Nucleation of superconductivity in a film in a stepped magnetic field

The linearized Ginzburg–Landau operator H = −∂²/∂x² + (−i∂/∂y − A(x))² + V(x) acts in the continuum strip, with ∂ψ/∂x = ½ψ at x = 0 and ∂ψ/∂x = 0 at x = 4. The field B = A′ is 1 for 0 < x < 2 and 0 for 2 < x < 4, and A(0) = 0. V is −0.5 for 2 < x < 4, and otherwise 0. Enclose E, the bottom of the spectrum.

Bounds are rounded outwards (lower ones down, upper ones up), and the least values of G and the parabolas' minima are rounded down. Gaps come from the printed numbers.

Here A = x and 2 in turn. For ψ = e^(iky)f(x), the potential for f is (A − k)² + V, with lowest level E(k).

From above, take f = −17 + 36x − 4x² on 0.5 < x < 4, and 0 elsewhere.
x | ∫f² | ∫f′² | ∫Af² | ∫A²f²
0.5 to 2 | 8523/10 | 1032 | 54549/40 | 632493/280
2 to 4 | 87886/15 | 992/3 | 175772/15 | 351544/15
The best k is ⟨A⟩ ≈ 1.9492, with energy 0.2030 + 3.8286 − 3.7994 − 0.4365 (the last from V), so E ≤ −0.204.

At k = 2, for any continuous F, expanding ∫(f′ + Ff)² ≥ 0 bounds E(k) by the least of G = F′ − F² + (A − 2)² + V.
x | F | G | least
0 to 0.25 | −0.5 − 2.24x | 1.51 − 6.24x − 4.0176x² | −0.302
0.25 to 0.5 | −0.84 − 0.88x | 2.4144 − 5.4784x + 0.2256x² | −0.269
0.5 to 0.75 | −1.22 − 0.12x | 2.3916 − 4.2928x + 0.9856x² | −0.274
0.75 to 1 | −1.52 + 0.28x | 1.9696 − 3.1488x + 0.9216x² | −0.258
1 to 1.25 | −1.68 + 0.44x | 1.6176 − 2.5216x + 0.8064x² | −0.275
1.25 to 1.5 | −1.73 + 0.48x | 1.4871 − 2.3392x + 0.7696x² | −0.291
1.5 to 1.75 | −1.73 + 0.48x | 1.4871 − 2.3392x + 0.7696x² | −0.291
1.75 to 2 | −1.66 + 0.44x | 1.6844 − 2.5392x + 0.8064x² | −0.290
2 to 2.25 | −2.38 + 0.8x | −5.3644 + 3.808x − 0.64x² | −0.309
2.25 to 2.5 | −1.84 + 0.56x | −3.3256 + 2.0608x − 0.3136x² | −0.277
2.5 to 2.75 | −1.44 + 0.4x | −2.1736 + 1.152x − 0.16x² | −0.294
2.75 to 3 | −1.22 + 0.32x | −1.6684 + 0.7808x − 0.1024x² | −0.296
3 to 3.25 | −1.1 + 0.28x | −1.43 + 0.616x − 0.0784x² | −0.288
3.25 to 3.5 | −0.97 + 0.24x | −1.2009 + 0.4656x − 0.0576x² | −0.297
3.5 to 3.75 | −0.97 + 0.24x | −1.2009 + 0.4656x − 0.0576x² | −0.277
3.75 to 4 | −0.82 + 0.2x | −0.9724 + 0.328x − 0.04x² | −0.305
The boundary terms have the right sign, as F(0) = −0.5 ≥ −0.5 and F(4) = −0.02 ≤ 0, so E(2) ≥ −0.309, against an uncertified estimate of −0.247.

A ranges from 0 to 2, and beyond those k the potential only rises. In between, E(k) − k² is a minimum of functions linear in k, so it's concave and lies above its chords. Fine step potentials bound E(k) at each node:
k | E(k) ≥ | parabola below E back to the last node (rounded) | its minimum
0 | 1.448 | – | –
1.4 | 0.037 | k² − 2.4079k + 1.4480 | −0.002 at 1.20
1.9 | −0.246 | k² − 3.8660k + 3.4894 | −0.246 at 1.9
2 | −0.248 | k² − 3.9200k + 3.5920 | −0.250 at 1.96
The weakest stretch, 1.9 to 2, gives E ≥ −0.250.

Finite elements at k = 1.961 give E ≤ −0.248766. Adding nodes where the bound is weakest, with each E(k) bounded to five places:
nodes | weakest k | lower | gap/max abs(B) | seconds
2 | 1.42 | −0.58 | 0.33 | 0.08
4 | 1.96 | −0.24890 | 1.3e-4 | 0.1
5 | 1.96 | −0.248782 | 1.6e-5 | 0.1
With 5 nodes, the parabolas stay above the unrounded upper bound outside [1.9, 2], so any minimizing k lies there.

At k = 1.961, ⟨x⟩ ≈ 3.03, ⟨(A − k)²⟩ ≈ 0.0280 and E″ ≈ 1.9, and the regions hold 0.0923 and 0.9077 of the state (uncertified).